Testing the harmonic approximation for a quadratic-plus-sextic potential on the line

(a) A particle on the line has H = −d²/dx² + V with V = 4x⁶ + 2x² (ħ²/2m = 1). E₀ is its lowest energy among odd states. Let C be the estimate of E₀ from the harmonic approximation at the minimum of V. Prove or refute the claim E₀ ≥ C.
(b) As in (a), with V = 4x⁶ + 9x².

Bounds are rounded outwards (lower ones down, upper ones up), and in the proof C is rounded towards E₀. Gaps and percentages come from the rounded numbers as printed.

(a) Writing ψ = xf(|x|) makes f a radial function in 3 dimensions, with ∇²f = f″ + 2f′/x and weight x². Below, x stands for |x|.

V is least at x = 0, where V ≈ 2x², a 3-dimensional oscillator. So C = 3√2 < 4.243.

For real W(x), integrating ‖f′ + Wf‖² by parts gives H = A†A + U, with A = d/dx + W and U = V + div W − W², where div W = W′ + 2W/x (it is enough to treat f that vanish near x = 0). As A†A ≥ 0, E₀ ≥ inf U, and a number lies under U if the difference can be written with no negative term. With W = ax, U = 4x⁶ + (2 − a²)x² + 3a, and inf U is largest near a = 2.51. For W = 2x,
  div W = 6 and W² = 4x²
  U = 4x⁶ − 2x² + 6
  U − 21/4 = 4x⁶ − 2x² + 3/4 = (x² − 1/2)²(4x² + 3) + x⁴ ≥ 0
so E₀ ≥ 21/4 = 5.25. That exceeds C, so the claim is true here.

Upper bound. The mean energy of any trial state is at least E₀. The state f = e^(−ax²/2) has ⟨xⁿ⁺²⟩/⟨xⁿ⟩ = (n + 3)/(2a), and kinetic energy 3a/2. So ⟨H⟩ = 3a/2 + 105/(2a³) + 3/a, which has a minimum near a = 3.36, and a = 7/2 gives E₀ ≤ 21/4 + 60/49 + 6/7 = 1437/196 < 7.332.

A more flexible state does better. Take f = (1 + 2x²)φ with φ = e^(−5x²/2), so that f′/φ = −10x³ − x. Averaging over the normalized φ², ⟨xⁿ⁺²⟩/⟨xⁿ⟩ = (n + 3)/10, so ⟨x²⟩ = 3/10, ⟨x⁴⟩ = 3/20, ⟨x⁶⟩ = 21/200, ⟨x⁸⟩ = 189/2000 and ⟨x¹⁰⟩ = 2079/20000. Then
  norm = ⟨4x⁴ + 4x² + 1⟩ = 3/5 + 6/5 + 1 = 14/5
  kinetic = ⟨100x⁶ + 20x⁴ + x²⟩ = 21/2 + 3 + 3/10 = 69/5
  potential = ⟨16x¹⁰ + 16x⁸ + 12x⁶ + 8x⁴ + 2x²⟩ = 2079/1250 + 189/125 + 63/50 + 6/5 + 3/5 = 3897/625
and E₀ ≤ (69/5 + 3897/625)/(14/5) = 6261/875 < 7.156.

So 5.250 ≤ E₀ ≤ 7.156, a gap of 27% of the height above the bottom of the well. Numerically (uncertified) E₀ ≈ 7.1183. On the same scale the lower bound misses it by 26%, and the upper bounds 7.332 and 7.156 by 3.0% and 0.53%. C ≈ 4.2426 lies below the numerical E₀ by 40% of that scale.

(b) V is least at x = 0, where V ≈ 9x², a 3-dimensional oscillator. So C = 3·3 = 9.

With W = ax, U = 4x⁶ + (9 − a²)x² + 3a, and inf U is largest near a = 3.37. For W = 7x/2,
  div W = 21/2 and W² = 49x²/4
  U = 4x⁶ − 13x²/4 + 21/2
  U − 28/3 = 4x⁶ − 13x²/4 + 7/6 = 4x²(x² − 1/2)² + 4(x² − 17/32)² + 29/768 ≥ 0
so E₀ ≥ 28/3 > 9.333. That exceeds C, so the claim is true here.

Upper bound. The state f = e^(−ax²/2) has ⟨xⁿ⁺²⟩/⟨xⁿ⟩ = (n + 3)/(2a), and kinetic energy 3a/2. So ⟨H⟩ = 3a/2 + 105/(2a³) + 27/(2a), which has a minimum near a = 3.96, and a = 4 gives E₀ ≤ 6 + 105/128 + 27/8 = 1305/128 < 10.196.

A more flexible state does better. Take f = (1 + x²)φ with φ = e^(−21x²/8), so that f′/φ = −21x³/4 − 13x/4. Averaging over the normalized φ², ⟨xⁿ⁺²⟩/⟨xⁿ⟩ = 2(n + 3)/21, so ⟨x²⟩ = 2/7, ⟨x⁴⟩ = 20/147, ⟨x⁶⟩ = 40/441, ⟨x⁸⟩ = 80/1029 and ⟨x¹⁰⟩ = 1760/21609. Then
  norm = ⟨x⁴ + 2x² + 1⟩ = 20/147 + 4/7 + 1 = 251/147
  kinetic = ⟨441x⁶/16 + 273x⁴/8 + 169x²/16⟩ = 5/2 + 65/14 + 169/56 = 569/56
  potential = ⟨4x¹⁰ + 8x⁸ + 13x⁶ + 18x⁴ + 9x²⟩ = 7040/21609 + 640/1029 + 520/441 + 120/49 + 18/7 = 51482/7203
and E₀ ≤ (569/56 + 51482/7203)/(251/147) < 10.137.

So 9.333 ≤ E₀ ≤ 10.137, a gap of 7.9% of the height above the bottom of the well. Numerically (uncertified) E₀ ≈ 10.1210. On the same scale the lower bound misses it by 7.8%, and the upper bounds 10.196 and 10.137 by 0.74% and 0.16%. C = 9 lies below the numerical E₀ by 11% of that scale.